Making a bootstrap see the offset charge of a loop of three Josephson junctions

Superconducting islands 1 and 2 and the ground, 0, are joined by the junctions 1–0 (area 0.5), 1–2 (area 0.5) and 2–0 (area 0.5). A junction of the default area, 1, has capacitance C and Josephson energy 0.5, in units of e²/2C. A further capacitance 2C joins 1–0. H = 4(n − g)ᵀc⁻¹(n − g) + V, where c is the capacitance matrix in units of C, nⱼ = −i ∂/∂φⱼ counts Cooper pairs, with no cut-off, the offset charges are g = (0.5, 0.75), and
  V = −0.25 cos φ₁ − 0.25 cos φ₂ − 0.25 cos(φ₁ − φ₂).
Bound the ground energy E₀.

Bounds, including those on the charging energy, ε and the shift, are rounded outwards (lower ones down, upper ones up). Gaps and percentages come from the printed numbers.

Here c = [3, −0.5; −0.5, 1], so the charging energy at g = 0 is (16n₁² + 16n₁n₂ + 48n₂²)/11. With the offsets it is (16n₁² + 16n₁n₂ + 48n₂² − 28n₁ − 80n₂ + 37)/11. With uⱼ = exp(iφⱼ), n − g has the same commutators as n, so squares alone can't prove more than the ground energy at g = 0. But charges are integers, which makes each of these products P nonnegative:
  n₁(n₁ − 1), n₂(n₂ − 1), (n₁ + n₂ − 1)(n₁ + n₂ − 2), (n₁ − n₂)(n₁ − n₂ + 1)

Subtracting
  0.9n₁(n₁ − 1) + 1.5n₂(n₂ − 1)
leaves the charging energy (61n₁² + 160n₁n₂ + 315n₂² − 181n₁ − 635n₂ + 370)/110, which is at least 0.4326 for all real n. Its offset can only raise the energy, so E₀ ≥ 0.4326 + min ε, where ε is the local energy of any exp F under (61n₁² + 160n₁n₂ + 315n₂²)/110 + V. Take
  F = 0.37 cos φ₁ + 0.07 cos φ₂ + 0.13 cos(φ₁ − φ₂)
  ∂₁F = −0.37 sin φ₁ − 0.13 sin(φ₁ − φ₂)
  ∂₂F = −0.07 sin φ₂ + 0.13 sin(φ₁ − φ₂)
  ε = (−135448 − 141370 cos φ₁ − 90722 cos φ₂ + 83509 cos 2φ₁ + 41440 cos(φ₁ + φ₂) − 29840 cos(φ₁ − φ₂) + 15435 cos 2φ₂ − 18278 cos(2φ₁ − φ₂) + 42770 cos(φ₁ − 2φ₂) + 36504 cos(2φ₁ − 2φ₂))/2200000
A sum of squares proves ε ≥ −0.17, so E₀ ≥ 0.2626. On the charge states (−1, 1), (0, 0), (0, 1), (1, 0), (1, 1),
  H = [3, −0.125, −0.125, 0, 0; −0.125, 37/11, −0.125, −0.125, 0; −0.125, −0.125, 5/11, −0.125, −0.125; 0, −0.125, −0.125, 25/11, −0.125; 0, 0, −0.125, −0.125, 9/11],
and the vector (0.05, 0.05, 1, 0.09, 0.32) gives E₀ ≤ 0.3911.

Level L imposes ⟨O†O⟩ ≥ 0 on products of up to L of V's exponentials, or up to L − 1 and one charge, and ⟨O†PO⟩ ≥ 0 on products of up to L − 1. The duals are checked exactly. The gap is the distance to the best upper bound, relative to the shift E₀(g) − E₀(0) ≈ 0.421.

L | free moments | lower bound without P | with P | gap | seconds
1 | 20 | −0.08 | 0.27 | 0.27 | 0.04
2 | 98 | −0.03857 | 0.38234 | 0.0019 | 0.5
3 | 248 | −0.0383649 | 0.3831194 | 4.8×10⁻⁶ | 11

A trial state with all |nⱼ| ≤ 15 gives E₀ ≤ 0.3831214. At g = 0, the last bound without P and a similar trial state put E₀(0) in [−0.0383649, −0.0383637], so the shift lies in [0.4214831, 0.4214863]. At level 2 the heaviest term with P is about 1.7 O†PO, with P = n₂(n₂ − 1) and O ≈ 1 + 0.1u₁, rounded to tenths and without any smaller terms.

kept at level 2 (selected cases) | lower bound | part of the full gain
no P | −0.0386 | 0%
only ⟨P⟩ ≥ 0 | 0.3436 | 90.8%
only single islands' P | 0.3820 | 99.93%
only P = n₁(n₁ − 1) | 0.1982 | 56.3%
only P = n₂(n₂ − 1) | 0.2065 | 58.2%
only P = (n₁ + n₂ − 1)(n₁ + n₂ − 2) | 0.0382 | 18.2%
everything | 0.3823 | 100%

The last optimum without P has ⟨n⟩ = g, and its least ⟨P⟩ is ⟨n₁(n₁ − 1)⟩ = −0.23, which no integer charge allows.

As the first offset varies, with the products P shifted to follow it:

g₁ | E₀, from level 2 and a trial state
0 | [0.22745, 0.22786]
0.2 | [0.21406, 0.21442]
0.4 | [0.30556, 0.30625]
0.6 | [0.44714, 0.44758]
0.8 | [0.34241, 0.34324]